A moment hierarchy for spins 5/2 on a chain of three edge-sharing tetrahedra

All 8 sites have spin s = 5/2. H = Σ J Sᵢ·Sⱼ over 16 bonds:
J = 4 on 1–2, 3–4, 3–5, 3–6, 4–5, 4–6, 5–6, 7–8
J = 3 on 1–3, 1–4, 2–3, 2–4, 5–7, 5–8, 6–7, 6–8
It has 1,679,616 states and 32 site symmetries. Enclose its ground-state energy E₀.

Bounds are rounded outwards (lower ones down, upper ones up). Gaps and percentages come from the printed bounds.

Luttinger–Tisza. As a matrix, J + diag(μ) ⪰ 0 for μ = 4 on {1,2,7,8} and 8.5 on {3,4,5,6}. Then H + ½Σ μSᵢ² is a sum of squares, and E₀ ≥ −½Σ μ s(s+1) = −½(4×4×8.75 + 4×8.5×8.75) ≥ −218.75. With s² instead, unentangled states have ⟨H⟩ ≥ −156.25.

Or split H into solvable pieces and their symmetry images, and add up the minima. S(A) sums the spins on the sites A:
  S(1,2,3,4)² ≥ 0; likewise S(5,6,7,8)²
  2 S(3,4)·S(5,6) ≥ −2×5×(5 + 1) = −60
  S(3,4,5,6)² ≥ 0
  0.5 S(1,2,3)² ≥ 0.5×(1/2)×(3/2) = 0.375; likewise S(1,2,4)², S(5,7,8)² and S(6,7,8)²
Pairs in several pieces get their full J: 2 + 2×1 = 4 on 1–2; 2 + 1 = 3 on 1–3; 2×2 = 4 on 3–4, 3–5 (and pairs equivalent by symmetry). Subtract the squares' s(s+1) terms, 18×8.75 = 157.5. So E₀ ≥ −60 + 4×0.375 − 157.5 = −216. Luttinger–Tisza's optimum would make 2 S(3,4)·S(5,6) ≈ −70.0, below its minimum.

From above, couple spins of sizes a and b to c (a ⊗ b → c), step by step. In a coupled state Sᵢ acts as gᵢS(A) (projection theorem), with g = 1 at first. Joining A to B adds the energy K times the product S(A)·S(B), where K = Σ J gᵢgⱼ over the bonds between them:
  Align S(3,4) to 5: g = 1/2, inner bonds 4×6.25 = 25.
  Align S(5,6) to 5: g = 1/2, inner bonds 4×6.25 = 25.
  S₇ with S₈, 5/2 ⊗ 5/2 → 3: product (12 − 8.75 − 8.75)/2 = −2.75, K = 4, energy −11; g scales by 1/2 and 1/2.
  S(3,4) with S(7,8), 5 ⊗ 3 → 8: product (72 − 30 − 12)/2 = 15, K = 0, energy 0; g scales by (30 + 15)/72 = 5/8 and 3/8.
  S₁ with S₂, 5/2 ⊗ 5/2 → 3: product (12 − 8.75 − 8.75)/2 = −2.75, K = 4, energy −11; g scales by 1/2 and 1/2.
  S(1,2) with S(5,6), 3 ⊗ 5 → 8: product (72 − 12 − 30)/2 = 15, K = 0, energy 0; g scales by (12 + 15)/72 = 3/8 and 5/8.
  S(1,2,5,6) with S(3,4,7,8), 8 ⊗ 8 → 0: product (0 − 72 − 72)/2 = −72, K = 8×3×(3/16)×(5/16) + 4×4×(5/16)×(5/16) = 95/32, energy −213.75.
So E₀ ≤ 2×25 − 2×11 − 213.75 = −185.75, with S = 0.

Matrix-product states of spin 0 keeping 7 and 9 multiplets (0.6 s) certify E₀ ≤ −186.14 and −186.14. From below, minimize ⟨H⟩ over moments that obey ⟨O†O⟩ ≥ 0 for O in a growing span of operators, and two commutator conditions that any ground state meets. Quadratics are Sᵢ·Sⱼ, Sᵢ×Sⱼ and the symmetric traceless tensors SᵢᵃSⱼᵇ (also with i = j). Gaps are relative to the best trial energy, −186.14:
  the identity and the 8 spins, which is Luttinger–Tisza with the best μ (6 moments, <0.1 s): E₀ ≥ −218.75, gap 18%
  + quadratics on the 16 bonds (44 moments, <0.1 s): E₀ ≥ −186.98, gap 0.45%
  + quadratics on 24 pairs within distance 2 (52 moments, <0.1 s): E₀ ≥ −186.70, gap 0.30%
  + quadratics on all 28 pairs (53 moments, <0.1 s): no gain at this precision
  + ⟨[H, Sᵢ·Sⱼ×Sₖ]⟩ = 0 (53 moments, <0.1 s): no gain at this precision
  + ⟨[O†, [H, O]]⟩ ≥ 0 (53 moments, 0.3 s): E₀ ≥ −186.68, gap 0.29%
  + Sᵢ(Sⱼ·Sₖ) and Sᵢ·Sⱼ×Sₖ on connected sites (216 moments, 0.4 s): E₀ ≥ −186.66, gap 0.28%
So −23.333 ≤ E₀/8 ≤ −23.267. Entanglement gains at least −156.25 + 186.14 = 29.89, and the enclosure's width, 0.52, is 1.7% of that.

The quadratics gain 32.05 in reaching −186.70. That bound falls to −189.43 (9% of the gain lost) without Sᵢ·Sⱼ, falls to −211.90 (79% of the gain lost) without Sᵢ×Sⱼ and barely changes without the tensors.

Uncertified mean ⟨Sᵢ·Sⱼ⟩ in the last relaxation (trial state in brackets):
  distance 1: −1.45 (−2.75) on 2 pairs like 1–2, −4.79 (−4.31) on 8 pairs like 1–3, 6.25 (6.25) on 2 pairs like 3–4, −6.88 (−6.92) on 4 pairs like 3–5
  distance 2: 4.17 (3.73) on 8 pairs like 1–5
  distance 3: −3.03 (−2.42) on 4 pairs like 1–7
The pieces' gap of 16% arises as the trial state's unrounded correlations give S(1,2,3,4)² ≈ 7.5 against 0, 2 S(3,4)·S(5,6) ≈ −55.4 against −60, S(3,4,5,6)² ≈ 4.6 against 0 and 0.5 S(1,2,3)² ≈ 1.8 against 0.375.

With ⟨H⟩ at most the trial energy, quadratics and commutators certify that in any ground state ⟨Sᵢ·Sⱼ⟩, averaged over the 2 pairs like 3–4, is in [6.07, 6.25], out of [−8.75, 6.25]. Likewise S(S+1) ≤ 0.6, so the total spin is 0.